Is Seidl's plan optimal for five electrons with a softened Coulomb repulsion?

On a continuous line, the unit cells from x = 0 to 8 have constant densities ρ = A 0.2, B 0.3, C 0.6, D 0.9, E 0.8, F 0.7, G 0.9, H 0.6. Pairs at distance d repel with w = 1/√(d² + 1). V is the least mean repulsion of any plan, a joint distribution of the 5 positions with density ρ.

Bounds on V are rounded outwards (lower ones down, upper ones up), and percentages come from the printed numbers. Numbers after “at least” are rounded down, and those after “within” up, as is the constant κ.

With ∫xρ = 23 and ∫x²ρ ≈ 125.067, the mean d² of a pair is at most (1/2)(125.067 − 529/5) ≈ 9.634, which would need a fixed centre of mass. As w is falling and convex in d², V ≥ 3.066.

The running totals of ρ are 0.2, 0.5, 1.1, 2, 2.8, 3.5, 4.4, 5. Seidl's plan puts particles where they reach t, t + 1, t + 2, t + 3 and t + 4, for t uniform in (0, 1), moving linearly through
t | positions | repulsion, at the unrounded positions
0 | 0, 2.83, 4, 5.29, 6.56 | 3.797
0.1 | 0.5, 3, 4.13, 5.43, 6.67 | 3.908
0.2 | 1, 3.11, 4.25, 5.57, 6.78 | 4.015
0.4 | 1.67, 3.33, 4.5, 5.86, 7 | 4.169
0.5 | 2, 3.44, 4.63, 6, 7.17 | 4.233
0.8 | 2.5, 3.78, 5, 6.33, 7.67 | 4.228
1 | 2.83, 4, 5.29, 6.56, 8 | 4.232
Integrating over t gives V ≤ 4.1335. The plan would be optimal if w were convex in d, but w is concave below d ≈ 0.707. The tangent at d = 1.28 stays under w down to 0, and using it on that stretch makes w convex and gives V ≥ 4.1317. The two differ because neighbours come within 1.13.

A plan on cell centres becomes a continuous one, with the same distances, when all particles slide together across their cells. This one gives V ≤ 4.293:
probability | cells | d | repulsion, rounded
0.1 | ACEFG | 2, 4, 5, 6, 2, 3, 4, 1, 2, 1 | 3.9177
0.1 | ADEFG | 3, 4, 5, 6, 1, 2, 3, 1, 2, 1 | 4.2513
0.2 | BDEFG | 2, 3, 4, 5, 1, 2, 3, 1, 2, 1 | 4.5341
0.1 | BDEFH | 2, 3, 4, 6, 1, 2, 4, 1, 3, 2 | 4.0378
0.3 | CDEGH | 1, 2, 4, 5, 1, 3, 4, 2, 3, 1 | 4.3294
0.2 | CDFGH | 1, 3, 4, 5, 2, 3, 4, 1, 2, 1 | 4.3294

For a lower bound, take any plan and round each coordinate up or down at random, independently and without bias, to a mesh of spacing h. That adds a variance of h²/6 on average, so if w″ ≤ κ the repulsion rises by at most κh²/6 for each pair, or 5κh²/3 in all. Here w″ peaks at d² = 1.5, and κ = 0.203 suffices. Whatever the plan, each cell's weight goes equally to its ends, giving node occupations m. So for any potential u on the nodes, the rounded plan costs at least the mesh bound, Σmu + min(repulsion − Σu), minimized over all their configurations. For h = 1, with an optimal u rounded:
x = 0, 1, 2, 3, 4, 5, 6, 7, 8: m = 0.1, 0.25, 0.45, 0.75, 0.85, 0.75, 0.8, 0.75, 0.3; u = 0, 0.274, 0.743, 1.239, 1.444, 1.444, 1.267, 1.062, 0.566
Rounded down, Σmu is 5.6224 and the minimum is −1.4263, with particles at 2, 4, 5, 6 and 8.

Finer meshes, with upper bounds from sliding plans across cells of side h (the best of which stands for V in gap/V), give
h | nodes | mesh bound | 5κh²/3, rounded up | V ≥ | V ≤ | gap/V | time
1 | 9 | 4.196 | 0.339 | 3.857 | 4.293 | 11% | 0.01 s
1/2 | 17 | 4.152 | 0.085 | 4.067 | 4.171 | 2.5% | 0.04 s
1/4 | 33 | 4.1375 | 0.0212 | 4.1163 | 4.1427 | 0.64% | 0.7 s
1/8 | 65 | 4.1341 | 0.0053 | 4.1288 | 4.1360 | 0.17% | 11 s

The best of these bounds are 4.1317 ≤ V ≤ 4.1335, so Seidl's plan is within 0.044%, but not proved optimal. Changing the range in w = 1/√(d² + s), and taking the better of the mesh h = 1/8 and the bounds from Seidl's plan:
s | V ≥ | V ≤ | Seidl's plan | which is
0.25 | 4.6320 | 4.6321 | 4.6321 | optimal, as the tangent at d = 0.64 leaves w unchanged at all its distances
2.25 | 3.6201 | 3.6219 | 3.6219 | within 0.050%, but not proved optimal
9 | 2.5134 | 2.5141 | 2.5249 | too high by at least 0.42%